Bounds on the lowest ²A₁ and ⁴B₂ levels of CH₂⁵⁺ (isosceles triangle with apex angle 120°, R = 1 bohr)

Three electrons move in the continuum around fixed nuclei: H(1) and H(2) are each a distance R from C, at an angle of 120°, where R = 1. In atomic units Ĥ = h₁ + h₂ + h₃ + 1/r₁₂ + 1/r₁₃ + 1/r₂₃, with h = −∇²/2 − 1/r_H(1) − 6/r_C − 1/r_H(2). Energies omit the nuclear repulsion, 2·6/1 + 1/1.732 ≈ 12.577. The point group is C2v, with H(1) at (0, 0.87, −0.38), C at (0, 0, 0.13) and H(2) at (0, −0.87, −0.38). In each of the sectors ²A₁ (totally symmetric) and ⁴B₂ (transforming like y), the levels are E₀ ≤ E₁ ≤ …, with each multiplet counted once. Enclose E₀.

Bounds are rounded outwards (lower ones and ρ down, upper ones up). Percentage gaps come from the printed numbers.

The simplest bound unites the centres. With the hydrogen-like g_A = −∇²/2 − 8/r_A, h = (1/8)g_H(1) + (3/4)g_C + (1/8)g_H(2), so dropping the repulsion and filling each g's shells gives at least −72 for doublets (1s² 2s) and −48 for quartets (1s 2s 2p). The states of h below −1.59 are counted by the eigenvalues above 1 of its Birman–Schwinger kernel. Expanding that in 1950 Sturmians, with a bound on the rest, shows that eigenvalue number 31 is at most 0.917, so there are only 30: 13×a₁ + 7×b₂ + 7×b₁ + 3×a₂. Gaussian orbitals |i⟩ approximate those, and 4×b₂ + 7×a₁ + 3×b₁ + a₂ more allow for correlation. Bounds on their residuals prove h ≥ Σ eᵢ|i⟩⟨i| − 1.59(1 − P), where P projects on all 45. These are the main ones used below, with their radius about the centre of charge, their mean inverse distance from each kind of centre (which shows where they sit) and their e:

orbital | √⟨r²⟩ | ⟨1/r_H(1)⟩ | ⟨1/r_C⟩ | e
1a₁ | 0.313 | 1.00 | 6.00 | −20.004
2a₁ | 0.886 | 1.21 | 1.56 | −6.790
1b₂ | 0.871 | 1.21 | 1.51 | −6.770
1b₁ | 0.860 | 0.88 | 1.57 | −6.224
3a₁ | 1.0 | 0.77 | 1.58 | −5.999
2b₂ | 1.4 | 0.97 | 0.93 | −3.704
4a₁ | 1.4 | 0.94 | 0.87 | −3.635
1a₂ | 1.5 | 0.75 | 0.80 | −3.379
5a₁ | 1.6 | 0.73 | 0.84 | −3.354

Without repulsion a configuration has its bare energy, the sum of its e. Bazley's projection restores part of the repulsion: by Cauchy–Schwarz, 1/r₁₂ is at least the operator that is (Q r₁₂ Q)⁻¹ on a set Q of orbital pairs and 0 elsewhere. One use of it is to split Ĥ into pairs, as half the sum of hᵢ + hⱼ + 2/rᵢⱼ. Each term is then above −24.479 (³A₁) as a triplet and −33.502 (¹A₁) as a singlet. That gives (3/4)(−24.479 − 33.502) ≥ −43.486 for doublets, which have on average 3/2 pairs of each kind, and (3/2)(−24.479) ≥ −36.719 for quartets, whose three pairs are all triplets. With the three projected repulsions kept together, a state with an electron outside P is only known to lie above the other two electrons' bound plus that electron's −1.59. That is a ceiling on the bounds, at −36.655 − 1.59 = −38.245 for doublets and −25.586 − 1.59 = −27.176 for quartets. With all pairs in Q, the sectors with the lowest bounds are:

sector | lowest configuration | bare | configurations | E₀ ≥
²A₁ | (1a₁)² 2a₁ | −20.004 − 20.004 − 6.790 = −46.798 | 8280 | −41.060
²B₂ | (1a₁)² 1b₂ | −20.004 − 20.004 − 6.770 = −46.778 | 7716 | −40.906
²B₁ | (1a₁)² 1b₁ | −20.004 − 20.004 − 6.224 = −46.232 | 7460 | −40.301
²A₂ | (1a₁)² 1a₂ | −20.004 − 20.004 − 3.379 = −43.387 | 6904 | −38.621
⁴B₂ | 1a₁ 2a₁ 1b₂ | −20.004 − 6.790 − 6.770 = −33.564 | 3616 | −30.285
⁴B₁ | 1a₁ 2a₁ 1b₁ | −20.004 − 6.790 − 6.224 = −33.018 | 3510 | −29.669
⁴A₁ | 1a₁ 2a₁ 3a₁ | −20.004 − 6.790 − 5.999 = −32.793 | 3700 | −29.597
⁴A₂ | 1a₁ 1b₂ 1b₁ | −20.004 − 6.770 − 6.224 = −32.998 | 3364 | −29.488

The next bare energies in ²A₁ are (1a₁)² 3a₁ at −46.007, (1a₁)² 4a₁ at −43.643 and (1a₁)² 5a₁ at −43.362. The next bare energies in ⁴B₂ are 1a₁ 1b₂ 3a₁ at −32.773, 1a₁ 2a₁ 2b₂ at −30.498 and 1a₁ 1b₂ 4a₁ at −30.409. With Q limited to pairs of the lowest orbitals (25 s in all), the ceiling and the first two levels' bounds are:

orbitals | ²A₁ ceiling | E₀ ≥ | E₁ ≥ | ⁴B₂ ceiling | E₀ ≥ | E₁ ≥
2 | −38.805 | −43.215 | −41.815 | −28.365 | −32.775 | −32.487
3 | −38.802 | −43.212 | −41.810 | −27.819 | −31.628 | −30.562
4 | −38.799 | −43.209 | −41.805 | −27.594 | −31.628 | −30.562
6 | −38.759 | −41.779 | −40.916 | −27.304 | −30.556 | −29.701
9 | −38.750 | −41.739 | −40.901 | −27.280 | −30.524 | −29.688
13 | −38.739 | −41.703 | −40.884 | −27.264 | −30.474 | −29.649
30 | −38.714 | −41.658 | −40.803 | −27.252 | −30.444 | −29.587
37 | −38.621 | −41.508 | −40.656 | −27.213 | −30.363 | −29.503
45 | −38.245 | −41.060 | −40.212 | −27.176 | −30.285 | −29.417

For a normalized ψ of K symmetrized correlated Gaussians, λ = ⟨Ĥ⟩ is an upper bound and r = (Ĥ − λ)ψ is the residual. If λ < ρ ≤ E₁, then (Ĥ − E₀)(Ĥ − ρ) ≥ 0, which gives Temple's E₀ ≥ λ − ‖r‖²/(ρ − λ). Even with half its kinetic energy, h is certified to stay above −40. So with T the electrons' kinetic energy and any s > 0, Ĥ + c ≥ (T + s)/2 for c = 120 + s/2. Dividing the product by Ĥ + c discounts the residual's short wavelengths, and gives the weighted bound E₀ ≥ λ − μ(ρ + c)/(ρ − λ) for a certified μ ≥ 2⟨r|(T + s)⁻¹|r⟩. Both norms are rounded up far enough to cover the rounding of λ.

²A₁ has ρ = −40.22, s = 50 and c = 145:

K | λ | ‖r‖² | μ | Temple's bound | weighted bound | seconds
4 | −40.421 | 446 | 0.445 | −2259.4 | −272.397 | 0.2
8 | −40.641 | 228 | 0.176 | −582.3 | −84.445 | 0.4
16 | −40.737 | 169 | 0.0752 | −367.7 | −55.978 | 1.1
32 | −40.774 | 108 | 0.0238 | −235.8 | −45.276 | 3.1
64 | −40.786 | 59.0 | 0.00483 | −145.1 | −41.681 | 13
128 | −40.788 | 25.3 | 0.000933 | −85.4 | −40.961 | 46
256 | −40.7890 | 15.4 | 0.000197 | −67.9 | −40.8253 | 200

In the last row ρ − λ = 0.5690, so the weighted bound subtracts 0.000197·104.78/0.5690 ≤ 0.0363.

⁴B₂ has ρ = −29.417, s = 50 and c = 145:

K | λ | ‖r‖² | μ | Temple's bound | weighted bound | seconds
4 | −29.902 | 291 | 0.369 | −630.0 | −117.841 | 0.2
8 | −30.115 | 209 | 0.170 | −329.6 | −58.266 | 0.5
16 | −30.210 | 120 | 0.0602 | −181.6 | −38.985 | 1.4
32 | −30.244 | 63.4 | 0.0179 | −107.0 | −32.746 | 4.3
64 | −30.254 | 40.2 | 0.00559 | −78.3 | −31.026 | 14
128 | −30.257 | 23.4 | 0.00137 | −58.2 | −30.446 | 53
256 | −30.2577 | 14.1 | 0.000290 | −47.1 | −30.2976 | 220

In the last row ρ − λ = 0.8407, so the weighted bound subtracts 0.000290·115.583/0.8407 ≤ 0.0399.

Here are the lower bounds together. In brackets is each one's gap to the best upper bound, relative to the ionization energy (the ion's ground energy, from a separate trial function, less this level's upper bound: −36.412 + 40.789 = 4.377 for ²A₁) and the mean electron repulsion (3.066 for ⁴B₂).

method | ²A₁ | ⁴B₂
united centres | −72 (713%) | −48 (579%)
bare | −46.798 (137%) | −33.564 (108%)
pairs | −43.486 (62%) | −36.719 (211%)
Bazley, 45 orbitals | −41.060 (6.2%) | −30.285 (0.89%)
Temple | −67.9 (619%) | −47.1 (549%)
weighted | −40.8253 (0.83%) | −30.2976 (1.3%)
E₀ ∈ | [−40.8253, −40.7890] | [−30.285, −30.2577]

⁴B₂ − ²A₁ is in [10.5040, 10.5676], and the first row whose bound on ⁴B₂ proves that order is "bare". Adding at least 12.577 for the centres puts ²A₁ above −28.249, at least 4.598 above separated ground-state C⁴⁺ + H + H⁺ (at most −(6 − 5/16)² − 1/2 ≤ −32.847, by a screened 1s² trial function). Adding at least 12.577 for the centres puts ⁴B₂ above −17.708, at least 1.292 above separated ground-state C⁵⁺ + H + H (−18 − 1/2 − 1/2 = −19). With only ²B₂ ≥ −40.906 from Bazley's projection, this does not prove ²A₁ to be the lowest doublet. The lowest quartet is ⁴B₂, as the same methods give ⁴B₁ ≥ −29.669, ⁴A₁ ≥ −29.597 and ⁴A₂ ≥ −29.488. The last trial functions have these means, which are not bounds (Σ runs over the electrons or their pairs, and equivalent centres are averaged):

state | kinetic energy | r₁₂ | Σ1/rᵢⱼ | Σ1/r_H(1) | Σ1/r_C
²A₁ | 35.684 | 0.875 | 5.607 | 3.161 | 12.626
⁴B₂ | 25.301 | 1.20 | 3.066 | 3.395 | 8.639